A one-dimensional cluster ABCD with contact forces

The real line holds one particle A of mass 1, one particle B of mass 1, one particle C of mass 4 and a fixed centre D. H = Σpᵢ²/2mᵢ + Σgᵢⱼδ(xᵢ − xⱼ) over six pairs (ħ = 1), where g(AB) = −2, g(AC) = 1, g(AD) = −4, g(BC) = 1, g(BD) = −1 and g(CD) = −1. Is ABCD stable, and where is the bottom E of its spectrum?

Decimal bounds are rounded outwards (lower ones down, upper ones up). Percentages come from the printed bounds.

A pair of reduced mass μ has the cusp exp(−κ|x|), with κ = −μg: κ(AB) = 2 × 1/2 = 1, κ(AC) = −1 × 4/5 = −4/5, κ(AD) = 4 × 1 = 4, κ(BC) = −1 × 4/5 = −4/5, κ(BD) = 1 × 1 = 1 and κ(CD) = 1 × 4 = 4. So AB is bound at −½ × 1 × 2 = −1, AD is bound at −½ × 4 × 4 = −8, BD is bound at −½ × 1 × 1 = −1/2 and CD is bound at −½ × 4 × 1 = −2.

Share each particle's kinetic energy equally among its attractive pairs (two for A, two for B, one for C), which then have reduced masses μ(AB) = 1, μ(AD) = 2, μ(BD) = 2 and μ(CD) = 4. Dropping the AC and BC repulsion leaves E ≥ −Σμg²/2 = −21.

Barta: E is at least the least Hψ/ψ of any positive ψ. The product ψ of the six cusps cancels every δ, and decays in each gap at the rate a = Σκ of the pairs spanning it. With vᵢ = −∂ᵢ ln ψ/mᵢ, the twelve orderings up to reflection have
ordering | a | v | Hψ/ψ = −Σ½mv² | probability
ABCD | 21/5, 17/5, 9 | −21/5, 4/5, −7/5, 0 | −653/50 | 0.0239
ABDC | 21/5, 17/5, 12/5 | −21/5, 4/5, 0, 3/5 | −493/50 | 0.0896
ACBD | 21/5, 41/5, 9 | −21/5, −1, −4/5, 0 | −557/50 | 0.0099
ACDB | 21/5, 41/5, 6/5 | −21/5, −1, 0, 6/5 | −577/50 | 0.0743
ADBC | 21/5, 26/5, 12/5 | −21/5, 0, 14/5, 3/5 | −673/50 | 0.0586
ADCB | 21/5, 26/5, 6/5 | −21/5, 0, 1, 6/5 | −577/50 | 0.1172
BACD | 6/5, 17/5, 9 | −6/5, −11/5, −7/5, 0 | −353/50 | 0.0836
BADC | 6/5, 17/5, 12/5 | −6/5, −11/5, 0, 3/5 | −193/50 | 0.3136
BCAD | 6/5, 26/5, 9 | −6/5, −1, −19/5, 0 | −497/50 | 0.0547
BDAC | 6/5, 41/5, 12/5 | −6/5, 0, 29/5, 3/5 | −913/50 | 0.1300
CABD | 12/5, 41/5, 9 | −3/5, −29/5, −4/5, 0 | −893/50 | 0.0173
CBAD | 12/5, 26/5, 9 | −3/5, −14/5, −19/5, 0 | −593/50 | 0.0273
The least value, in BDAC, proves E ≥ −913/50 = −18.2600. The probabilities go as 1/Πa, and averaging with their unrounded values gives E ≤ −9.6559.

The v need not be a gradient. Squaring ∂ᵢ + mᵢvᵢ proves E ≥ −max Σ½mv² whenever the separation speeds of two neighbours, before and after their exchange, add up to at least −2g: 4 for AB, −2 for AC, 8 for AD, −2 for BC, 2 for BD and 2 for CD. The centre D keeps v = 0. The optimum rounds to this, with v reversed and negated in mirror images.
ordering | v | Σ½mv²
ABCD | −2.74, 1.3, −1.82, 0 | 11.2236
ABDC | −4.73, −0.03, 0, 0.18 | 11.2517
ACBD | −4, −1.27, −0.15, 0 | 11.23705
ACDB | −3.56, −1.26, 0, 1.85 | 11.22325
ADBC | −4.31, 0, 1.97, 0.01 | 11.2287
ADCB | −4.46, 0, 0.74, 0.7 | 11.286
BACD | −2.15, −2.19, −1.81, 0 | 11.2615
BADC | −2.98, −3.68, 0, 0.19 | 11.2836
BCAD | −2.12, −1.16, −3.54, 0 | 11.2042
BDAC | −1.95, 0, 4.32, 0.02 | 11.23325
CABD | −0.02, −4.75, −0.05, 0 | 11.2833
CBAD | −0.03, −2.99, −3.69, 0 | 11.2799
In BDAC, for instance, BD has 1.95 + 0.05 = 2 with DBAC, DA has 4.32 + 3.68 = 8 with BADC and AC has −4.3 + 2.3 = −2 with BDCA. Hence E ≥ −11.286.

For an upper bound, let the rate in a gap depend freely on the two groups that it separates: a = 4.7 for A–BCD, 2.2 for B–ACD, 0.01 for C–ABD, 5.6 for D–ABC, 5.5 for AB–CD, 4.7 for AC–BD and 2.3 for AD–BC.
ordering | probability, rounded to sum to 1 | v | Σ½mv² | contacts Σga
ABCD | 0.0002 | −4.7, −0.8, −0.025, 0 | 11.37 | −9.4 + 5.5 − 5.6 = −9.5
ABDC | 0.0905 | −4.7, −0.8, 0, 0.0025 | 11.37 | −9.4 − 5.5 − 0.01 = −14.91
ACBD | 0.0002 | −4.7, 0, −0.9, 0 | 11.45 | 4.7 + 4.7 − 5.6 = 3.8
ACDB | 0.0005 | −4.7, 0, 0, 2.2 | 13.47 | 4.7 − 4.7 − 2.2 = −2.2
ADBC | 0.2164 | −4.7, 0, 2.29, 0.0025 | 13.67 | −18.8 − 2.3 + 0.01 = −21.09
ADCB | 0.0010 | −4.7, 0, 0.025, 2.2 | 13.47 | −18.8 − 2.3 + 2.2 = −18.9
BACD | 0.0003 | −2.2, −3.3, −0.025, 0 | 7.866 | −4.4 + 5.5 − 5.6 = −4.5
BADC | 0.1933 | −2.2, −3.3, 0, 0.0025 | 7.865 | −4.4 − 22 − 0.01 = −26.41
BCAD | 0.0008 | −2.2, −0.025, −3.3, 0 | 7.866 | 2.2 + 2.3 − 22.4 = −17.9
BDAC | 0.2263 | −2.2, 0, 4.69, 0.0025 | 13.42 | −2.2 − 18.8 + 0.01 = −20.99
CABD | 0.0889 | −0.0025, −4.69, −0.9, 0 | 11.40 | 0.01 − 9.4 − 5.6 = −14.99
CBAD | 0.1816 | −0.0025, −2.29, −3.3, 0 | 8.067 | 0.01 − 4.6 − 22.4 = −26.99
The unrounded entries give E ≤ −10.9855, and sums of 3, 8 and 24 such functions give −11.0193, −11.0553 and −11.0750 (0.99 s).

Against E ≤ −11.0750, relative gaps are 90% for shared kinetic energy, 65% for Barta and 1.6% for the unrounded v, whose bound is −11.2540 (30 ms). Dropping the AC repulsion lowers that to −12.148. Dropping the BC repulsion lowers that to −11.691.

The same bound on the fragments gives thresholds of at least −11.2358 for C + ABD, at least −8.5211 for B + ACD, −8 for AD + BC, −3 for AB + CD, at least −2.0292 for A + BCD, at least −1.0001 for D + ABC and −1/2 for AC + BD. The upper bound is not below the value for C + ABD, so stability is left open.